Ground-state bootstrap of a soft mode with two components

On the whole of ℝ², with ħ = 1, H = ½(p_x² + p_y²) + V and
  V = 0.25(x² + y²) + (x² + y²)² − 0.5(x + y) − x².
Bound the ground energy E₀ on both sides.

Bounds, including derived ones, are rounded outwards (lower ones down, upper ones up). Widths and growth factors come from the printed numbers, and keep two significant digits.

Expanded, V = x⁴ + 2x²y² + y⁴ − 0.75x² + 0.25y² − 0.5x − 0.5y. The partial derivatives of V are
  V_x = 4x³ + 4xy² − 1.5x − 0.5
  V_y = 4x²y + 4y³ + 0.5y − 0.5
Stationarity, ⟨[H, O]⟩ = 0, gives
  O = xp_x: ⟨p_x²⟩ = 4⟨x⁴⟩ + 4⟨x²y²⟩ − 1.5⟨x²⟩ − 0.5⟨x⟩
  O = yp_y: ⟨p_y²⟩ = 4⟨x²y²⟩ + 4⟨y⁴⟩ + 0.5⟨y²⟩ − 0.5⟨y⟩
  O = p_x: 4⟨x³⟩ + 4⟨xy²⟩ − 1.5⟨x⟩ − 0.5 = 0
  O = p_y: 4⟨x²y⟩ + 4⟨y³⟩ + 0.5⟨y⟩ − 0.5 = 0
So E₀ = ⟨ε⟩, with ε = 3x⁴ + 6x²y² + 3y⁴ − 1.5x² + 0.5y² − 0.75x − 0.75y.

Every state has ⟨O†O⟩ ≥ 0, and the ground state also has ⟨O†[H, O]⟩ ≥ 0, as O cannot lower its energy. For O = ∂_x + W, with a polynomial W, these are ⟨P⟩ ≥ 0 and ⟨N⟩ ≥ 0, where
  P = xV_x + W² − W_x, N = ½V_xx − 2WV_x + 0.5|∇W|², and likewise in the other variables.

From below:
  O = ∂_x − 0.4 + 1.1x + 0.4x² + 0.4y²: P₁ = 4.16x⁴ + 4.32x²y² + 0.16y⁴ + 0.88x³ + 0.88xy² − 0.61x² − 0.32y² − 2.18x − 0.94
  O = ∂_y − 0.3 + 1.8y + 0.2x² + 0.2y²: P₂ = 0.04x⁴ + 4.08x²y² + 4.04y⁴ + 0.72x²y + 0.72y³ − 0.12x² + 3.62y² − 1.98y − 1.71
  ε − 0.5P₁ − 0.5P₂ = 0.9x⁴ + 1.8x²y² + 0.9y⁴ − 0.44x³ − 0.36x²y − 0.44xy² − 0.36y³ − 1.135x² − 1.15y² + 0.34x + 0.24y + 1.325
This equals 0.87 + vᵀGv, where the positive pivots of G's Gaussian elimination show that it is a sum of squares:
  v = (x² + y², y, x, 1), G = [0.9, −0.18, −0.22, −0.62; −0.18, 0.09, 0, 0.12; −0.22, 0, 0.105, 0.17; −0.62, 0.12, 0.17, 0.455], pivots ≈ 0.90, 0.054, 0.015, 0.013
Hence E₀ ≥ 0.87.

From above:
  O = ∂_x + 2.5x: N₃ = −20x⁴ − 20x²y² + 13.5x² + 2y² + 2.5x + 2.375
  O = ∂_y + 2.6y: N₄ = −20.8x²y² − 20.8y⁴ + 2x² + 3.4y² + 2.6y + 3.63
  −ε − 0.2N₃ − 0.2N₄ − 0.1V_x − 0.1V_y = x⁴ + 2.16x²y² + 1.16y⁴ − 0.4x³ − 0.4x²y − 0.4xy² − 0.4y³ − 1.6x² − 1.58y² + 0.4x + 0.18y − 1.101
This equals −1.86 + vᵀGv:
  v = (y², xy, x², y, x, 1), G = [1.16, 0, 0.97, −0.2, −0.24, −0.85; 0, 0.22, 0, 0.04, −0.071, −0.02; 0.97, 0, 1, −0.129, −0.2, −0.85; −0.2, 0.04, −0.129, 0.12, 0.02, 0.09; −0.24, −0.071, −0.2, 0.02, 0.1, 0.2; −0.85, −0.02, −0.85, 0.09, 0.2, 0.759], pivots ≈ 1.2, 0.22, 0.19, 0.071, 0.026, 0.014
Hence E₀ ≤ 1.86.

Give weight 1 to x and y and weight 2 to each momentum. Both conditions, for all O up to a total weight, and stationarity, for products of two such O, form a semidefinite program in the moments. Its least and greatest ⟨H⟩ bound E₀, and its duals are checked exactly. The width between the bounds is relative to the zero-point energy, E₀ − min V ≈ 1.78.

constraints | free moments | lower | upper | width | seconds
⟨V⟩ with position moments only | 14 | −0.5274 | none | — | 0.009
weight 2, without ⟨O†[H, O]⟩ ≥ 0 | 11 | 0.93 | none | — | 0.01
weight 2 (8 operators) | 15 | 0.93 | 1.73 | 0.45 | 0.02
weight 3 (16 operators) | 33 | 1.2459 | 1.294 | 0.027 | 0.06
weight 4 (30 operators) | 50 | 1.2506444 | 1.25092 | 1.5×10⁻⁴ | 0.4
weight 5 (50 operators) | 83 | 1.25065418 | 1.25065437 | 1.1×10⁻⁷ | 2

Trial states give E₀ ≤ 1.2591 (Hartree product) and E₀ ≤ 1.25065421 (44 oscillator states a variable). The bootstrap's upper bound passes the first at weight 4.

With constraints left out at weight 4, each bound's distance from the opposite end of the best interval, [1.25065418, 1.25065421], grows by the factor in brackets:

restriction | lower | upper
no product of two momenta | 1.25049 (×17) | 1.25135 (×2.6)
no O above weight 2 mixes variables | 1.2410 (×980) | 1.283 (×120)
⟨O†O⟩ only without momenta | 1.14 (×11000) | 1.290 (×150)
⟨O†[H, O]⟩ ≥ 0 only to weight 3, stationarity kept | 1.2473 (×340) | 1.293 (×160)
⟨O†O⟩ only to weight 3 | 1.2483 (×240) | 1.262 (×43)

The same constraints bound other means. The further columns are uncertified.

mean of | certified at weight 4 | a loose optimum at weight 2, without ⟨O†[H, O]⟩ ≥ 0 | Hartree product state
x | [0.18878, 0.18903] | 0.11 | 0.19
y | [0.11500, 0.11515] | 0.092 | 0.11
x² | [0.33453, 0.33477] | 0.43 | 0.33
y² | [0.25081, 0.25096] | 0.28 | 0.25
xy | [0.01842, 0.01849] | 0.0040 | 0.021
x⁴ | [0.29176, 0.29192] | 0.26 | 0.28
p_x² | [0.87405, 0.87439] | 0.60 | 0.88

The covariance of x and y is in [−0.00335, −0.00321], so they are anticorrelated. The variance of y is at least 0.237, so the dipole sum rule makes its polarizability at least 4 × 0.237² ≥ 0.224. The harmonic approximation min V + ½Σω, with min V ≈ −0.527 and ω ≈ 1.58, 2.30, gives 1.413, which is provably too high.